A two-dimensional donor with Rashba and Dresselhaus couplings, in an in-plane Zeeman field

In effective atomic units, H = ½p² − 2σ_yp_x − 0.1σ_x − 1/r, with Pauli matrices σ. The Rashba and Dresselhaus constants are 1 and −1, with x along [110]. Enclose E, the lowest level with even parity under x → −x combined with σ_x, in the 2D continuum.

Bounds, including intermediate ones, are rounded outwards (lower ones down, upper ones up). Gaps and percentages come from the printed numbers.

Without the attraction, H₀ has the lowest band ½p² − √((2p_x)² + 0.1²). At its minimum the spin makes an angle with the field whose cosine is 0.025, and the energy is E₀ = −2²/2 − 0.1²/8 = −2.00125. Below, a label (m, spin) stands for its normalized projection on the mirror sector, so that m = 0 with ↑ has the spinor (|↑⟩ + |↓⟩)/√2.

Absorbing the coupling into a matrix gauge field costs at most 4/2, so the diamagnetic inequality gives E ≥ −2 − 2 − 0.1 = −4.1. Giving 0.245p² to the attraction puts its lowest level in this sector, n = 1/2, at −2/0.49. Then the band of H₀ − 0.245p² starts at −2²/1.02 − 0.51·0.1²/8 ≥ −3.923. Together, E ≥ −8.005. From above, the trial function e^(−λr) with n, m, spin = 1/2, 0, ↑ has ⟨H⟩ = 0.5λ² − 2λ − 0.1, and λ = 2 gives E ≤ −2.1.

To prove E ≥ ε, show that H − ε has no negative eigenvalue. For a share t of the kinetic energy, write H − ε = [t(p² + λ²)/2 − 1/r] + W. The bracket is diagonal in the Sturmians, which are Coulomb functions with the common exponent λ and ⟨1/r⟩ = 1. Its entries are tλn − 1, with n = radial nodes + |m| + ½, so only the first few are negative. If W ≥ 0, then W ≥ WP(PWP)⁻¹PW for any projector P (Aronszajn), and with P on a few Sturmians that leaves a finite matrix. For one function φ, with w = ⟨s, Wφ⟩ on each Sturmian s, the determinant changes sign, so that one negative eigenvalue is lifted, if ⟨φ, Wφ⟩ + Σw²/(tλn − 1) < 0. Sturmians left out of a table have w = 0.

Take t = 0.39, λ = 3 and ε = −5.1. Then the band of H₀ − 0.195p² starts at −2²/1.22 − 0.61·0.1²/8 ≥ −3.27946. That is at least ε + tλ²/2 = −3.345, so W ≥ 0. For the single Sturmian φ with n, m, spin = 1/2, 0, ↑,
  Wφ = [0.915/r + 0.6 − 2σ_yp_x − 0.1σ_x]φ.
The table has each operator's element between s and φ at λ = 1. By scaling, w is their sum with the weights 0.6/3 = 0.2, −2 and −0.1/3 ≈ −0.033333, plus 0.915 for s = φ.
s (n, m, spin) | overlap | σ_yp_x | σ_x | w | tλn − 1 | w²/(tλn − 1)
1/2, 0, ↑ | 1/2 | 0 | 1/2 | 0.9983 | −0.415 | −2.401
3/2, 0, ↑ | −1/2 | 0 | −1/2 | −0.08333 | 0.755 | 0.0092
3/2, 1, ↑ | 0 | √2/4 | 0 | −0.7071 | 0.755 | 0.6622
3/2, 1, ↓ | 0 | −√2/4 | 0 | 0.7071 | 0.755 | 0.6622
The last column and ⟨φ, Wφ⟩ = 0.9983 add up to −0.069 < 0. That lifts the bracket's only negative entry, so E ≥ −5.1.

A mixture φ = Σ c·s does better, at t = 0.3, λ = 3 and ε = −4.37. Then the band of H₀ − 0.15p² starts at −2²/1.4 − 0.7·0.1²/8 ≥ −2.85802. That covers ε + tλ²/2 = −3.02. With ⟨X⟩ for ⟨s, Xφ⟩ at λ = 3,
  w = ⟨s, Wφ⟩ = 2.1·n·c − 0.13⟨1⟩ − 2⟨σ_yp_x⟩ − 0.1⟨σ_x⟩.
s (n, m, spin) | c | ⟨1⟩ | ⟨σ_yp_x⟩ | ⟨σ_x⟩ | w | tλn − 1 | w²/(tλn − 1)
1/2, 0, ↑ | 6 | 1.0000 | 0.70711 | 1.0000 | 4.6558 | −0.55 | −39.412
3/2, 0, ↑ | 0 | −1.0000 | 0 | −1.0000 | 0.23000 | 0.35 | 0.151
3/2, 1, ↑ | 1 | 0.50000 | 2.1213 | −0.50000 | −1.1076 | 0.35 | 3.5051
3/2, 1, ↓ | −1 | −0.50000 | −2.1213 | 0.50000 | 1.1076 | 0.35 | 3.5051
5/2, 0, ↑ | 0 | 0 | −0.70711 | 0 | 1.4142 | 1.25 | 1.6000
5/2, 1, ↑ | 0 | −0.288675 | 0 | 0.288675 | 0.0086603 | 1.25 | 6.00e-5
5/2, 1, ↓ | 0 | 0.288675 | 0 | −0.288675 | −0.0086603 | 1.25 | 6.00e-5
5/2, 2, ↑ | 0 | 0 | −0.86603 | 0 | 1.7321 | 1.25 | 2.4001
5/2, 2, ↓ | 0 | 0 | −0.86603 | 0 | 1.7321 | 1.25 | 2.4001
Here Σ cw = 25.72 and the last column sums to −25.85. Their total is negative, so E ≥ −4.37.

Now P takes all Sturmians with n ≤ N. The upper bound is Rayleigh–Ritz's in the same shells, with its own λ, and both are checked in interval arithmetic.
N | functions | λ | t | lower | upper | gap/binding | seconds, given λ
1/2 | 1 | 3 | 0.39 | −5.04 | −2.1 | 1.4 | 0.01
3/2 | 4 | 2.9 | 0.32 | −4.30 | −3.60 | 0.34 | 0.009
5/2 | 9 | 2.9 | 0.297 | −4.099 | −3.941 | 0.078 | 0.01
9/2 | 25 | 2.9 | 0.29 | −4.0393 | −4.0322 | 0.0035 | 0.01
13/2 | 49 | 2.9 | 0.289 | −4.036723 | −4.03644 | 1.4e-4 | 0.02
19/2 | 100 | 2.9 | 0.289 | −4.0366250 | −4.0366231 | 9.3e-7 | 0.04
The binding energy obeys 2.0353731 ≤ E₀ − E ≤ 2.0353750, and relative gaps use its lower end. The earlier lower bounds fall short of the best upper one by 3.1% (diamagnetic inequality), 195% (shared kinetic energy), 52% (one-function projection) and 16% (mixture).

Perturbation theory from −2 adds −0.1 at first order, and −2 (|m| = 1) at second order. Its total, −4.1000, is below the best lower bound by 3.1% of the binding energy.

Keeping only the lowest angular momenta, at N = 13/2 and the same λ, with t searched afresh:
max abs(m) | its weight in ψ at N = 19/2 (uncertified) | lower | upper
0 | 0.6223 | −5.1 | −2.0
1 | 0.2978 | −4.29 | −3.69
2 | 0.0646 | −4.092 | −3.973
3 | 0.0123 | −4.0460 | −4.024
4 | 0.0024 | −4.0384 | −4.0342

The best Ritz function's moments (uncertified), with the first trial's in brackets, are ⟨1/r⟩ ≈ 4.05 (4.00), ⟨r⟩ ≈ 0.493 (0.500), ⟨σ_yp_x⟩ ≈ 1.97 (0) and ⟨σ_x⟩ ≈ 0.379 (1.00).

Varying the Zeeman field:
Zeeman field | E₀ | binding at least | at most
0 | −2 | 1.9999 | 2.0001
0.05 | −2.000 | 2.0176 | 2.0177
0.1 | −2.00125 | 2.0353 | 2.0354
0.2 | −2.005 | 2.0707 | 2.0708
0.4 | −2.02 | 2.1411 | 2.1412

The sector's lowest level of H + gσ_x is concave in g, and its slope is the mean ⟨σ_x⟩. So the chords between lower bounds at ±g and E ≤ −4.0366231 enclose that mean.
g | lower at g | lower at −g | mean ≥ | ≤
0.03 | −4.0253731 | −4.0481015 | 0.3750 | 0.3827
0.003 | −4.0354899 | −4.0377626 | 0.3777 | 0.3799
0.0003 | −4.0365116 | −4.0367389 | 0.371 | 0.386